Which orbitals need the T2′ condition

Example 1: trioxidane, in 6-31G

Trioxidane (H₂O₃, SMILES OOO, with its heavy atoms numbered from the left). Its nuclei are fixed at these points, in Å:
O1 1.134 0.124 −0.231
O2 0 0 0.565
O3 −1.134 −0.124 −0.231
H4 1.437 −0.781 −0.412
H5 −1.437 0.781 −0.412
We keep 20 electrons in 28 localized RHF/6-31G orbitals, and freeze 6 core electrons. Filled in Hartree–Fock: 1 = sp(O1), 2 = p(O1), 3 = σ(O1–O2), 4 = σ(O1–H4), 5 = sp(O2), 6 = p(O2), 7 = σ(O2–O3), 8 = sp(O3), 9 = p(O3), 10 = σ(O3–H5). Empty: 11 = σ*(O1–O2), 12 = σ*(O1–H4), 13 = σ*(O2–O3), 14 = σ*(O3–H5). Outer (empty, and beyond the valence shells): 15–18 = s, px, py, pz on O1; 19–22 = s, px, py, pz on O2; 23–26 = s, px, py, pz on O3; 27 = s on H4; 28 = s on H5.

H is the Hamiltonian in these orbitals, defined by its integrals rounded to doubles, and E₀ is its lowest singlet energy, in this finite basis and not the continuum. Energies are in millihartree, measured from the Hartree–Fock energy, rounded to −225.44002 hartree. Hartree–Fock means the solution that our iterations reach, which need not be the lowest. Bounds are proved, rounding errors included, and other numbers are only computed. The bounds are rounded outwards, and the windows between them come from the printed numbers, as do percentages. A solve can stop short of its optimum, usually by under 0.1 millihartree, so two solves of the same program can differ slightly.

A lower bound L comes from a semidefinite program that writes H − L as a sum of squares, plus terms that vanish at this electron number and spin. The P, Q and G conditions supply the squares O†O in which O is a sum of terms a_p a_q (P), of terms a†_p a†_q (Q), or of terms a†_p a_q and a constant (G). The T2′ condition supplies (C + u)†(C + u) + (C + v)(C + v)†, whose three-body parts cancel. Here C is a sum of cubic terms a†_p a_q a_r, and u and v are sums of single annihilators. We use the doublet part of T2′, in which C has spin ½ and is a sum of terms E_pq a_r, where E_pq = a†_p↑ a_q↑ + a†_p↓ a_q↓. The dual program minimizes the energy over one- and two-electron density matrices that give the vanishing terms a zero mean and no allowed square a negative one. No real state need have these relaxed density matrices. A square's mean is a quadratic form in its coefficients, so each condition says that this form's matrix has no negative eigenvalue. To write it, we normal-order the terms with respect to Hartree–Fock, and count distinct products of spin-orbital operators as orthonormal.

An upper bound comes from a trial state, for which we try two or more choices of orbitals and starting point, suggested by a rough solve with T2′, and keep the most promising. Apart from the bound, we compute the state's second-order perturbation correction, from a random sample of its terms if there are too many to sum.

A selected-CI trial state of about 500,000 determinants in localized orbitals gives E₀ ≤ −393.0, and second-order perturbation theory would lower its energy by 9.1. P, Q and G give E₀ ≥ −494.4, so the window between the bounds is 101.4 wide.

The whole T2′ matrix has rows for 28³ = 21952 index triples pqr. It gives E₀ ≥ −404.5, a window of 11.5. To see which orbitals it needs, we now allow only the triples with all three indices in a set A, and let u and v range over all orbitals. Each round tries adding each group of orbitals to A, and also loosening the rule so that a triple needs one index fewer in A, and keeps the change that gains most per new triple. Where two tries are the same up to symmetry, we may solve just one. We stop once we have 94% of the whole matrix's gain or 70% of its triples, or when only one group is left. A group's change in occupation is the sum of |occupation − Hartree–Fock occupation| over its orbitals.
group | orbitals | change in occupation in the trial state | in the relaxed density matrices of P, Q and G
filled(O1) | 1, 2 | 0.043 | 0.084
σ(O1–O2) | 3, 11 | 0.125 | 0.174
σ(O1–H4) | 4, 12 | 0.051 | 0.075
filled(O2) | 5, 6 | 0.042 | 0.082
σ(O2–O3) | 7, 13 | 0.125 | 0.174
filled(O3) | 8, 9 | 0.043 | 0.084
σ(O3–H5) | 10, 14 | 0.051 | 0.075
outer s | 15, 19, 23, 27, 28 | 0.024 | 0.041
outer p | 16–18, 20–22, 24–26 | 0.084 | 0.120

Before trying a change, we find the lowest and the fifth-lowest eigenvalue of the enlarged T2′ matrix at the present relaxed density matrices, in thousandths. A negative eigenvalue is a violation, and any above −0.05 is shown as 0. We also find the excess pair energy: how much lower the relaxed density matrices put the mean of H's double excitations ij → ab, from occupied to empty orbitals, than the trial state does. It counts the excitations whose four indices would contain an allowed triple for the first time. We leave it out where it is negligible for every change, and altogether if the relaxed one-electron density matrix, with either none or all of the triples, is far from the trial state's.

We start with σ(O1–O2) and σ(O2–O3), where the trial state changes the occupations most. That allows 4³ = 64 triples and gives E₀ ≥ −494.4, a window of 101.4.

Round 1, with A = {3, 7, 11, 13}.
change | new triples | lowest eigenvalue | fifth | excess pair energy
filled(O1) | 152 | −2.7 | −0.5 | 7.4
σ(O1–H4) | 152 | −1.5 | −0.1 | 8.3
filled(O2) | 152 | −4.6 | −1.8 | 12.3
filled(O3) | 152 | −2.7 | −0.5 | 7.4
σ(O3–H5) | 152 | −1.5 | −0.1 | 8.3
outer s | 665 | −1.0 | 0 | 3.9
outer p | 2133 | −3.3 | −1.1 | 16.5
looser rule | 1152 | −9.0 | −5.9 | 26.2
Gains (here and below, from the unrounded bounds), largest first: looser rule 2.1, outer p 0.22, filled(O2) 0.20, filled(O1) 0.07, filled(O3) 0.07, outer s 0.03, σ(O1–H4) 0.01, σ(O3–H5) 0.01.
We loosen the rule to at least two indices in A, which allows 4³ + 3·4²·24 = 1216 triples and gives E₀ ≥ −492.3, a window of 99.3.

Round 2, with A = {3, 7, 11, 13}.
change | new triples | lowest eigenvalue | fifth | excess pair energy
filled(O1) | 1376 | −7.1 | −4.8 | 16.4
σ(O1–H4) | 1376 | −7.9 | −5.5 | 12.5
filled(O2) | 1376 | −8.6 | −5.8 | 16.6
filled(O3) | 1376 | −7.1 | −4.8 | 16.4
σ(O3–H5) | 1376 | −7.9 | −5.5 | 12.5
outer s | 4130 | −5.0 | −3.2 | 12.7
outer p | 8586 | −10.9 | −8.4 | 31.4
looser rule | 6912 | −23.1 | −14.4 | 27.4
Gains, largest first: looser rule 36.0, outer p 22.9, filled(O2) 13.3, filled(O1) 6.4, filled(O3) 6.4, σ(O1–H4) 5.3, σ(O3–H5) 5.3, outer s 5.2.
We add filled(O2), which allows 6³ + 3·6²·22 = 2592 triples and gives E₀ ≥ −479.0, a window of 86.0.

Round 3, with A = {3, 5–7, 11, 13}.
change | new triples | lowest eigenvalue | fifth | excess pair energy
filled(O1) | 1760 | −9.9 | −5.6 | 16.5
σ(O1–H4) | 1760 | −8.3 | −5.8 | 12.3
filled(O3) | 1760 | −9.9 | −5.6 | 16.5
σ(O3–H5) | 1760 | −8.3 | −5.8 | 12.3
outer s | 4910 | −4.5 | −3.5 | 9.7
outer p | 9558 | −9.9 | −8.1 | 22.6
looser rule | 8712 | −19.2 | −12.3 | 21.0
Gains, largest first: looser rule 38.5, outer p 25.5, filled(O1) 11.4, filled(O3) 11.4, outer s 10.3, σ(O1–H4) 8.7, σ(O3–H5) 8.7.
We add filled(O1), which allows 8³ + 3·8²·20 = 4352 triples and gives E₀ ≥ −467.7, a window of 74.7.

Round 4, with A = {1–3, 5–7, 11, 13}.
change | new triples | lowest eigenvalue | fifth | excess pair energy
σ(O1–H4) | 2048 | −9.1 | −5.3 | 10.7
filled(O3) | 2048 | −9.0 | −5.0 | 16.5
σ(O3–H5) | 2048 | −8.1 | −5.5 | 12.1
outer s | 5450 | −4.0 | −3.0 | 7.6
outer p | 10098 | −8.0 | −6.2 | 17.7
looser rule | 9600 | −13.5 | −10.2 | 17.3
Gains, largest first: looser rule 40.4, outer p 26.6, σ(O1–H4) 17.2, filled(O3) 12.9, outer s 12.6, σ(O3–H5) 9.5.
We add σ(O1–H4), which allows 10³ + 3·10²·18 = 6400 triples and gives E₀ ≥ −450.5, a window of 57.5.

Round 5, with A = {1–7, 11–13}.
change | new triples | lowest eigenvalue | fifth | excess pair energy
filled(O3) | 2240 | −8.5 | −4.6 | 16.5
σ(O3–H5) | 2240 | −7.5 | −5.2 | 12.0
outer s | 5750 | −3.5 | −2.5 | 5.2
outer p | 10206 | −7.3 | −5.3 | 11.9
looser rule | 9720 | −11.8 | −7.6 | 11.2
Gains, largest first: looser rule 29.3, outer p 21.7, filled(O3) 13.3, outer s 11.0, σ(O3–H5) 9.5.
We add filled(O3), which allows 12³ + 3·12²·16 = 8640 triples and gives E₀ ≥ −437.1, a window of 44.1.

Round 6, with A = {1–9, 11–13}.
change | new triples | lowest eigenvalue | fifth | excess pair energy
σ(O3–H5) | 2336 | −7.3 | −4.3 | 10.0
outer s | 5810 | −3.3 | −2.0 | 2.4
outer p | 9882 | −5.7 | −3.4 | 6.1
looser rule | 9216 | −6.7 | −4.9 | 6.2
Gains, largest first: looser rule 27.2, outer p 19.8, σ(O3–H5) 17.3, outer s 11.3.
We add σ(O3–H5), which allows 14³ + 3·14²·14 = 10976 triples and gives E₀ ≥ −419.8, a window of 26.8.

Round 7, with A = {1–14}.
change | new triples | lowest eigenvalue | fifth
outer s | 5630 | −2.1 | −1.3
outer p | 9126 | −3.2 | −1.9
looser rule | 8232 | −3.1 | −1.9
Gains, largest first: looser rule 14.9, outer p 12.8, outer s 8.8.
We loosen the rule to at least one index in A, which allows 28³ − 14³ = 19208 triples and gives E₀ ≥ −404.9, a window of 11.9.

So 88% of the triples gain 89.5 of the possible 89.9, or 100%.

Example 2: the hydroperoxide ion with its O1–O2 bond stretched to 2.05 Å, in 6-31+G

The definitions and methods carry over from above, with every symbol now referring to this example.

The hydroperoxide ion (HO₂⁻, SMILES O[O-], with its heavy atoms numbered from the left), with its O1–O2 bond stretched from 1.46 to 2.05 Å. Its nuclei are fixed at these points, in Å:
O1 0.146 0.945 0
O2 −0.048 −1.096 0
H −0.781 1.208 0
We keep 14 electrons in 26 localized RHF/6-31+G orbitals, and freeze 4 core electrons. Filled in Hartree–Fock: 1 = sp(O1), 2 = pz(O1), 3 = σ(O1–O2), 4 = σ(O1–H), 5 = s(O2), 6 = p(O2), 7 = pz(O2). Empty: 8 = σ*(O1–O2), 9 = σ*(O1–H). Outer (empty, and beyond the valence shells): 10–17 = s, s′, px, py, pz, px′, py′, pz′ on O1; 18–25 = s, s′, px, py, pz, px′, py′, pz′ on O2; 26 = s on H.

Energies are in millihartree, measured from the Hartree–Fock energy, rounded to −150.08864 hartree.

A selected-CI trial state of about 1 million determinants in localized orbitals gives E₀ ≤ −307.5, and second-order perturbation theory would lower its energy by 1.8. P, Q and G give E₀ ≥ −376.1, so the window between the bounds is 68.6 wide.

The whole T2′ matrix has rows for 26³ = 17576 index triples pqr. It gives E₀ ≥ −313.0, a window of 5.5. To see which orbitals it needs, we now allow only the triples with all three indices in a set A, and let u and v range over all orbitals. Each round tries adding each group of orbitals to A, and keeps the change that gains most.
group | orbitals | change in occupation in the trial state | in the relaxed density matrices of P, Q and G
filled(O1) | 1, 2 | 0.061 | 0.134
σ(O1–O2) | 3, 8 | 0.527 | 0.725
σ(O1–H) | 4, 9 | 0.066 | 0.091
filled(O2) | 5–7 | 0.135 | 0.318
outer s(O1) | 10, 11 | 0.011 | 0.020
outer p(O1) | 12–17 | 0.059 | 0.087
outer s(O2) | 18, 19 | 0.015 | 0.026
outer p(O2) | 20–25 | 0.099 | 0.127
outer(H) | 26 | 0.002 | 0.006

We start with σ(O1–O2) and filled(O2), where the trial state changes the occupations most. That allows 5³ = 125 triples and gives E₀ ≥ −375.8, a window of 68.3.

Round 1, with A = {3, 5–8}.
change | new triples | lowest eigenvalue | fifth | excess pair energy
filled(O1) | 218 | −6.7 | −1.2 | 1.4
σ(O1–H) | 218 | −7.8 | −2.1 | 6.3
outer s(O1) | 218 | −0.7 | 0 | 0.9
outer p(O1) | 1206 | −5.2 | −0.6 | 5.9
outer s(O2) | 218 | −3.4 | −1.2 | 7.5
outer p(O2) | 1206 | −8.4 | −5.1 | 13.5
outer(H) | 91 | −0.2 | 0 | 0.4
Gains (here and below, from the unrounded bounds), largest first: outer p(O2) 5.1, outer s(O2) 0.87, outer p(O1) 0.71, σ(O1–H) 0.53, filled(O1) 0.36, outer s(O1) 0.10, outer(H) 0.02.
We add outer p(O2), which allows 11³ = 1331 triples and gives E₀ ≥ −370.7, a window of 63.2.

Round 2, with A = {3, 5–8, 20–25}.
change | new triples | lowest eigenvalue | fifth | excess pair energy
filled(O1) | 866 | −8.9 | −3.8 | 2.9
σ(O1–H) | 866 | −7.9 | −3.6 | 6.7
outer s(O1) | 866 | −1.3 | −0.4 | 0.7
outer p(O1) | 3582 | −5.8 | −2.4 | 5.9
outer s(O2) | 866 | −8.6 | −4.6 | 2.1
outer(H) | 397 | −0.4 | −0.1 | 0.4
Gains, largest first: outer s(O2) 10.8, outer p(O1) 3.3, filled(O1) 2.5, σ(O1–H) 1.7, outer s(O1) 0.72, outer(H) 0.20.
We add outer s(O2), which allows 13³ = 2197 triples and gives E₀ ≥ −359.9, a window of 52.4.

Round 3, with A = {3, 5–8, 18–25}.
change | new triples | lowest eigenvalue | fifth | excess pair energy
filled(O1) | 1178 | −8.7 | −3.8 | 3.7
σ(O1–H) | 1178 | −7.9 | −4.4 | 6.7
outer s(O1) | 1178 | −1.6 | −0.6 | 0.7
outer p(O1) | 4662 | −5.9 | −3.7 | 6.1
outer(H) | 547 | −0.5 | −0.1 | 0.4
Gains, largest first: outer p(O1) 6.9, filled(O1) 3.7, σ(O1–H) 2.7, outer s(O1) 1.8, outer(H) 0.46.
We add outer p(O1), which allows 19³ = 6859 triples and gives E₀ ≥ −353.1, a window of 45.6.

Round 4, with A = {3, 5–8, 12–25}.
change | new triples | lowest eigenvalue | fifth | excess pair energy
filled(O1) | 2402 | −10.8 | −6.2 | 11.9
σ(O1–H) | 2402 | −10.9 | −6.3 | 10.5
outer s(O1) | 2402 | −2.9 | −1.5 | 2.0
outer(H) | 1141 | −0.8 | −0.3 | 0.4
Gains, largest first: filled(O1) 7.2, σ(O1–H) 6.2, outer s(O1) 3.9, outer(H) 0.84.
We add filled(O1), which allows 21³ = 9261 triples and gives E₀ ≥ −345.9, a window of 38.4.

Round 5, with A = {1–3, 5–8, 12–25}.
change | new triples | lowest eigenvalue | fifth | excess pair energy
σ(O1–H) | 2906 | −16.7 | −8.5 | 10.4
outer s(O1) | 2906 | −3.7 | −2.2 | 3.1
outer(H) | 1387 | −1.0 | −0.5 | 0.6
Gains, largest first: σ(O1–H) 15.4, outer s(O1) 7.1, outer(H) 1.3.
We add σ(O1–H), which allows 23³ = 12167 triples and gives E₀ ≥ −330.5, a window of 23.0.

Round 6, with A = {1–9, 12–25}.
change | new triples | lowest eigenvalue | fifth | excess pair energy
outer s(O1) | 3458 | −4.9 | −2.5 | 2.4
outer(H) | 1657 | −1.7 | −0.7 | 1.3
Gains, largest first: outer s(O1) 14.6, outer(H) 3.3.
We add outer s(O1), which allows 25³ = 15625 triples and gives E₀ ≥ −315.9, a window of 8.4.

So 89% of the triples gain 60.2 of the possible 63.1, or 95%.

Example 3: [Cl···H···OOH]⁻ with H1 1.28 Å from Cl and 2.26 Å from O3 (singlet), in 6-31G

The definitions and methods carry over from above, with every symbol now referring to this example.

The reacting complex [Cl···H···OOH]⁻, with H1 1.28 Å from Cl and 2.26 Å from O3, in a straight line. Its nuclei are fixed at these points, in Å:
H1 0.22 −0.645 0
Cl −0.064 −1.893 0
O3 0.721 1.559 0
O4 −0.568 2.157 0
H5 −0.354 3.099 0
We keep 22 electrons in 28 localized RHF/6-31G orbitals, and freeze 14 core electrons. Filled in Hartree–Fock: 1 = σ(H1–Cl), 2 = s(Cl), 3 = pz(Cl), 4 = p(Cl), 5 = s(O3), 6 = p(O3), 7 = pz(O3), 8 = σ(O3–O4), 9 = sp(O4), 10 = pz(O4), 11 = σ(O4–H5). Empty: 12 = σ*(H1–Cl), 13 = σ*(O3–O4), 14 = σ*(O4–H5). Outer (empty, and beyond the valence shells): 15 = s on H1; 16–19 = s, px, py, pz on Cl; 20–23 = s, px, py, pz on O3; 24–27 = s, px, py, pz on O4; 28 = s on H5.

Energies are in millihartree, measured from the Hartree–Fock energy, rounded to −610.16540 hartree.

A selected-CI trial state of about 2 million determinants in localized orbitals gives E₀ ≤ −316.2, and second-order perturbation theory would lower its energy by 1.1. P, Q and G give E₀ ≥ −383.9, so the window between the bounds is 67.7 wide.

The whole T2′ matrix has rows for 28³ = 21952 index triples pqr. It gives E₀ ≥ −319.2, a window of 3.0. To see which orbitals it needs, we now allow only the triples with at least one index in a set A, and let u and v range over all orbitals. Each round tries adding each group of orbitals to A, and keeps the change that gains most.
group | orbitals | change in occupation in the trial state | in the relaxed density matrices of P, Q and G
σ(H1–Cl) | 1, 12 | 0.056 | 0.090
filled(Cl) | 2–4 | 0.034 | 0.045
filled(O3) | 5–7 | 0.074 | 0.150
σ(O3–O4) | 8, 13 | 0.123 | 0.160
filled(O4) | 9, 10 | 0.040 | 0.072
σ(O4–H5) | 11, 14 | 0.060 | 0.085
outer(H) | 15, 28 | 0.006 | 0.016
outer(Cl) | 16–19 | 0.034 | 0.051
outer(O3) | 20–23 | 0.051 | 0.066
outer(O4) | 24–27 | 0.041 | 0.055

Round 1, with A empty.
change | new triples | lowest eigenvalue | fifth | excess pair energy
σ(H1–Cl) | 4376 | −16.9 | −6.7 | 11.3
filled(Cl) | 6327 | −7.4 | −4.4 | 10.1
filled(O3) | 6327 | −15.6 | −8.4 | 27.0
σ(O3–O4) | 4376 | −31.2 | −10.2 | 26.9
filled(O4) | 4376 | −9.2 | −4.8 | 18.4
σ(O4–H5) | 4376 | −12.3 | −7.4 | 15.7
outer(H) | 4376 | −2.4 | −1.3 | 5.0
outer(Cl) | 8128 | −7.4 | −4.8 | 10.4
outer(O3) | 8128 | −7.5 | −5.3 | 19.9
outer(O4) | 8128 | −6.4 | −4.4 | 19.9
Gains (here and below, from the unrounded bounds), largest first: filled(O3) 19.0, σ(O3–O4) 14.7, outer(O3) 11.6, outer(O4) 10.2, σ(O4–H5) 9.6, filled(O4) 9.5, σ(H1–Cl) 7.8, outer(Cl) 6.9, filled(Cl) 6.4, outer(H) 1.4.
We add filled(O3), which allows 28³ − 25³ = 6327 triples and gives E₀ ≥ −364.9, a window of 48.7.

Round 2, with A = {5–7}.
change | new triples | lowest eigenvalue | fifth | excess pair energy
σ(H1–Cl) | 3458 | −14.9 | −5.3 | 6.7
filled(Cl) | 4977 | −7.3 | −4.5 | 9.3
σ(O3–O4) | 3458 | −21.3 | −7.8 | 14.1
filled(O4) | 3458 | −9.4 | −5.8 | 16.4
σ(O4–H5) | 3458 | −12.9 | −7.3 | 13.2
outer(H) | 3458 | −2.5 | −1.7 | 2.8
outer(Cl) | 6364 | −7.1 | −4.5 | 9.2
outer(O3) | 6364 | −3.4 | −2.7 | 3.5
outer(O4) | 6364 | −7.4 | −4.8 | 15.3
Gains, largest first: σ(O3–O4) 16.7, filled(O4) 15.1, outer(O4) 14.3, σ(O4–H5) 13.0, σ(H1–Cl) 8.4, outer(Cl) 7.6, filled(Cl) 7.2, outer(O3) 7.0, outer(H) 3.3.
We add σ(O3–O4), which allows 28³ − 23³ = 9785 triples and gives E₀ ≥ −348.2, a window of 32.0.

Round 3, with A = {5–8, 13}.
change | new triples | lowest eigenvalue | fifth | excess pair energy
σ(H1–Cl) | 2906 | −12.6 | −4.9 | 6.2
filled(Cl) | 4167 | −6.6 | −4.0 | 9.0
filled(O4) | 2906 | −6.1 | −3.6 | 8.2
σ(O4–H5) | 2906 | −10.2 | −4.1 | 6.6
outer(H) | 2906 | −1.8 | −1.0 | 1.9
outer(Cl) | 5308 | −6.4 | −4.3 | 8.9
outer(O3) | 5308 | −1.4 | −1.1 | 0.9
outer(O4) | 5308 | −4.9 | −3.2 | 7.8
Gains, largest first: filled(O4) 12.2, outer(O4) 11.3, σ(O4–H5) 10.4, σ(H1–Cl) 7.3, outer(Cl) 7.3, filled(Cl) 6.9, outer(H) 2.8, outer(O3) 2.8.
We add filled(O4), which allows 28³ − 21³ = 12691 triples and gives E₀ ≥ −336.0, a window of 19.8.

Round 4, with A = {5–10, 13}.
change | new triples | lowest eigenvalue | fifth | excess pair energy
σ(H1–Cl) | 2402 | −10.1 | −4.7 | 6.0
filled(Cl) | 3429 | −6.3 | −3.8 | 8.8
σ(O4–H5) | 2402 | −6.3 | −1.7 | 2.7
outer(H) | 2402 | −1.2 | −0.8 | 1.3
outer(Cl) | 4348 | −6.1 | −4.2 | 8.7
outer(O3) | 4348 | −0.8 | −0.6 | 0.2
outer(O4) | 4348 | −1.5 | −1.1 | 0.9
Gains, largest first: outer(Cl) 7.2, σ(H1–Cl) 6.8, filled(Cl) 6.8, σ(O4–H5) 5.6, outer(O4) 3.1, outer(H) 2.1, outer(O3) 1.2.
We add outer(Cl), which allows 28³ − 17³ = 17039 triples and gives E₀ ≥ −328.8, a window of 12.6.

So 78% of the triples gain 55.1 of the possible 64.7, or 85%.

Example 4: the molecule H₂OSe (SMILES O[SeH]), in 6-31G

The definitions and methods carry over from above, with every symbol now referring to this example.

The molecule H₂OSe (SMILES O[SeH]). Its nuclei are fixed at these points, in Å:
O 0.114 0.037 −1.425
Se −0.002 −0.047 0.371
H3 −0.754 −0.103 −1.818
H4 −0.082 1.397 0.587
We keep 14 electrons in 25 localized RHF/6-31G orbitals, and freeze 30 core electrons. Filled in Hartree–Fock: 1 = sp(O), 2 = p(O), 3 = σ(O–Se), 4 = σ(O–H3), 5 = s(Se), 6 = p(Se), 7 = σ(Se–H4). Empty: 8 = σ*(O–Se), 9 = σ*(O–H3), 10 = σ*(Se–H4). Outer (empty, and beyond the valence shells): 11–14 = s, px, py, pz on O; 15–23 = s, px, py, pz, dxy, dyz, dz², dxz, dx²−y² on Se; 24 = s on H3; 25 = s on H4.

Energies are in millihartree, measured from the Hartree–Fock energy, rounded to −2475.42482 hartree.

A selected-CI trial state of about 1.8 million determinants in localized orbitals gives E₀ ≤ −198.0, and second-order perturbation theory would lower its energy by 0.32. P, Q and G give E₀ ≥ −240.8, so the window between the bounds is 42.8 wide.

The whole T2′ matrix has rows for 25³ = 15625 index triples pqr. It gives E₀ ≥ −199.5, a window of 1.5. To see which orbitals it needs, we now allow only the triples with all three indices in a set A, and let u and v range over all orbitals. Each round tries adding each group of orbitals to A, and also loosening the rule so that a triple needs one index fewer in A, and keeps the change that gains most per new triple.
group | orbitals | change in occupation in the trial state | in the relaxed density matrices of P, Q and G
sp(O) | 1 | 0.020 | 0.031
p(O) | 2 | 0.024 | 0.042
σ(O–Se) | 3, 8 | 0.100 | 0.134
σ(O–H3) | 4, 9 | 0.053 | 0.067
s(Se) | 5 | 0.023 | 0.032
p(Se) | 6 | 0.017 | 0.036
σ(Se–H4) | 7, 10 | 0.072 | 0.089
outer(O) | 11–14 | 0.041 | 0.052
outer(Se) | 15–23 | 0.027 | 0.047
outer(H) | 24, 25 | 0.004 | 0.007

We start with σ(O–Se) and σ(Se–H4), where the trial state changes the occupations most. That allows 4³ = 64 triples and gives E₀ ≥ −240.8, a window of 42.8.

Round 1, with A = {3, 7, 8, 10}.
change | new triples | lowest eigenvalue | fifth | excess pair energy
sp(O) | 61 | −0.5 | 0 | 1.5
p(O) | 61 | −2.7 | −1.4 | 0.9
σ(O–H3) | 152 | −1.6 | −0.5 | 5.0
s(Se) | 61 | −3.0 | −1.4 | 4.0
p(Se) | 61 | −1.4 | −0.1 | 2.2
outer(O) | 448 | −1.5 | −0.6 | 3.7
outer(Se) | 2133 | −2.6 | −1.1 | 4.8
outer(H) | 152 | −0.7 | 0 | 0.8
looser rule | 1008 | −7.5 | −4.8 | 9.0
Gains (here and below, from the unrounded bounds), largest first: looser rule 1.8, outer(Se) 0.45, s(Se) 0.26, p(O) 0.10, outer(O) 0.09, σ(O–H3) 0.05, outer(H) 0.04, p(Se) 0.03, sp(O) 0.01.
We add s(Se), which allows 5³ = 125 triples and gives E₀ ≥ −240.5, a window of 42.5.

Round 2, with A = {3, 5, 7, 8, 10}.
change | new triples | lowest eigenvalue | fifth | excess pair energy
sp(O) | 91 | −0.7 | −0.4 | 1.6
p(O) | 91 | −5.4 | −2.1 | 1.1
σ(O–H3) | 218 | −2.1 | −1.0 | 5.1
p(Se) | 91 | −2.2 | −0.5 | 3.2
outer(O) | 604 | −2.5 | −1.5 | 3.9
outer(Se) | 2619 | −5.6 | −3.4 | 6.9
outer(H) | 218 | −1.3 | −0.3 | 1.0
looser rule | 1500 | −7.7 | −5.5 | 9.5
Gains, largest first: looser rule 4.4, outer(Se) 2.7, outer(O) 0.64, p(O) 0.55, outer(H) 0.27, p(Se) 0.19, σ(O–H3) 0.18, sp(O) 0.08.
We add p(O), which allows 6³ = 216 triples and gives E₀ ≥ −240.0, a window of 42.0.

Round 3, with A = {2, 3, 5, 7, 8, 10}.
change | new triples | lowest eigenvalue | fifth | excess pair energy
sp(O) | 127 | −2.1 | −0.9 | 1.8
σ(O–H3) | 296 | −3.2 | −2.2 | 6.6
p(Se) | 127 | −3.3 | −1.3 | 3.3
outer(O) | 784 | −3.7 | −2.5 | 7.6
outer(Se) | 3159 | −6.4 | −3.6 | 6.9
outer(H) | 296 | −1.6 | −0.6 | 1.2
looser rule | 2052 | −7.5 | −5.5 | 11.7
Gains, largest first: looser rule 5.8, outer(Se) 3.4, outer(O) 1.5, outer(H) 0.46, σ(O–H3) 0.45, p(Se) 0.42, sp(O) 0.25.
We add p(Se), which allows 7³ = 343 triples and gives E₀ ≥ −239.6, a window of 41.6.

Round 4, with A = {2, 3, 5–8, 10}.
change | new triples | lowest eigenvalue | fifth | excess pair energy
sp(O) | 169 | −2.8 | −1.7 | 1.9
σ(O–H3) | 386 | −4.0 | −2.9 | 6.9
outer(O) | 988 | −4.0 | −3.1 | 7.4
outer(Se) | 3753 | −7.7 | −4.6 | 7.1
outer(H) | 386 | −1.6 | −0.7 | 1.2
looser rule | 2646 | −9.7 | −6.6 | 12.2
Gains, largest first: looser rule 11.5, outer(Se) 6.2, outer(O) 2.2, σ(O–H3) 0.79, outer(H) 0.62, sp(O) 0.48.
We loosen the rule to at least two indices in A, which allows 7³ + 3·7²·18 = 2989 triples and gives E₀ ≥ −228.0, a window of 30.0.

Round 5, with A = {2, 3, 5–8, 10}.
change | new triples | lowest eigenvalue | fifth | excess pair energy
sp(O) | 787 | −5.1 | −2.0 | 8.1
σ(O–H3) | 1628 | −7.1 | −5.1 | 10.0
outer(O) | 3424 | −6.4 | −3.1 | 9.9
outer(Se) | 8019 | −4.1 | −2.2 | 1.6
outer(H) | 1628 | −1.4 | −0.8 | 0.9
looser rule | 6804 | −9.2 | −5.6 | 8.7
Gains, largest first: looser rule 18.0, σ(O–H3) 10.3, outer(O) 9.6, outer(Se) 6.3, sp(O) 5.9, outer(H) 1.7.
We add sp(O), which allows 8³ + 3·8²·17 = 3776 triples and gives E₀ ≥ −222.2, a window of 24.2.

Round 6, with A = {1–3, 5–8, 10}.
change | new triples | lowest eigenvalue | fifth | excess pair energy
σ(O–H3) | 1724 | −6.4 | −4.1 | 8.4
outer(O) | 3568 | −4.9 | −2.5 | 4.8
outer(Se) | 8073 | −3.7 | −1.9 | 0.9
outer(H) | 1724 | −1.3 | −0.8 | 0.8
looser rule | 6936 | −6.2 | −4.3 | 5.0
Gains, largest first: looser rule 17.8, σ(O–H3) 15.0, outer(O) 9.1, outer(Se) 6.1, outer(H) 1.9.
We add σ(O–H3), which allows 10³ + 3·10²·15 = 5500 triples and gives E₀ ≥ −207.2, a window of 9.2.

Round 7, with A = {1–10}.
change | new triples | lowest eigenvalue | fifth
outer(O) | 3712 | −2.0 | −1.0
outer(Se) | 7857 | −2.9 | −1.2
outer(H) | 1844 | −1.0 | −0.5
looser rule | 6750 | −2.9 | −1.6
Gains, largest first: looser rule 7.4, outer(Se) 4.4, outer(O) 4.0, outer(H) 1.4.
We loosen the rule to at least one index in A, which allows 25³ − 15³ = 12250 triples and gives E₀ ≥ −199.7, a window of 1.7.

So 78% of the triples gain 41.1 of the possible 41.3, or 100%.